Ground state of 5 logarithmic charges on the interval (−2, 3) beside 3 fixed charges

5 classical unit charges move on the interval (−2, 3), with the pair energy −ln|x − x′|. Each also has the energy U(x) = −3 ln|x + 2| − (1/2) ln|x| − (3/2) ln|x − 3|, from a charge 3 fixed at −2, a charge 1/2 fixed at 0 and a charge 3/2 fixed at 3. Find the lowest energy E₀, and how many charges lie on each side of 0.

Bounds, including the cost of any other n, are rounded outwards (lower ones down, upper ones up). Gaps come from the printed bounds.

With the order fixed, and the number n of charges left of 0, every term is convex, so the energy lies above its tangent plane and a stationary point is that sector's minimum. Following Stieltjes, let y = Π(x − x_i). The force on x_i from the other mobile charges is y″/(2y′), and must equal U′ = −3/(x + 2) − (1/2)/x − (3/2)/(x − 3). So (x³ − x² − 6x)y″ + (10x² − 13x − 6)y′ vanishes at all 5 zeros of y, and is a multiple of y. The leading power fixes the factor as 70x + λ, with λ still free.

Moving 70xy to the left leaves a tridiagonal eigenvalue problem for λ:
1 ↦ −70x
x ↦ −60x² − 13x − 6
x² ↦ −48x³ − 28x² − 24x
x³ ↦ −34x⁴ − 45x³ − 54x²
x⁴ ↦ −18x⁵ − 64x⁴ − 96x³
x⁵ ↦ −85x⁵ − 150x⁴
The leading minors of λ minus this matrix, by the three-term recursion, are
λ
λ² + 13λ − 420
λ³ + 41λ² − 1496λ − 11760
λ⁴ + 86λ³ − 2243λ² − 112776λ + 559440
λ⁵ + 150λ⁴ − 3λ³ − 390152λ² − 1775280λ + 74188800
λ⁶ + 235λ⁵ + 10047λ⁴ − 622607λ³ − 28882100λ² + 227785200λ + 4795560000

The last has 6 real roots. Each gives a y with a different n, as isolating its zeros in interval arithmetic shows, so every sector is covered. Σx and E use the unrounded zeros.
λ | Σx | zeros | n | E, at least
−148.02 | −3.501 | −1.478, −1.053, −0.634, −0.28, −0.056 | 5 | −5.3941
−92.472 | −0.415 | −1.375, −0.878, −0.413, −0.087, 2.337 | 4 | −14.4571
−46.143 | 2.159 | −1.245, −0.655, −0.158, 1.706, 2.51 | 3 | −19.8433
−10.557 | 4.136 | −1.088, −0.374, 1.073, 1.936, 2.589 | 2 | −22.2805
15.357 | 5.575 | −0.902, 0.492, 1.304, 2.051, 2.631 | 1 | −22.520568
46.835 | 7.324 | 0.198, 0.797, 1.501, 2.157, 2.671 | 0 | −20.6596
Each sector attains its E, so −22.520568 ≤ E₀ ≤ −22.520567, with n = 1. Any other n costs at least 0.24 more. For n = 1, y ≈ x⁵ − 5.575x⁴ + 8.601x³ + 0.3352x² − 7.983x + 3.119.

Cluster bounds, for comparison. Averaging over all subsets of m charges, E is 20/(m(m − 1)) times the mean energy of a subset in the weaker field tU, with t = (m − 1)/4. The same equation gives a subset's minimum. The last column is the gap per pair, relative to the unit coupling.
m | t | best positions | minimum | factor | lower bound | gap
2 | 1/4 | −0.741, 2.323 | −2.80679 | 10 | −28.068 | 55%
3 | 1/2 | −0.836, 1.187, 2.499 | −7.56605 | 10/3 | −25.221 | 27%
4 | 3/4 | −0.88, 0.715, 1.766, 2.581 | −14.16856 | 5/3 | −23.615 | 11%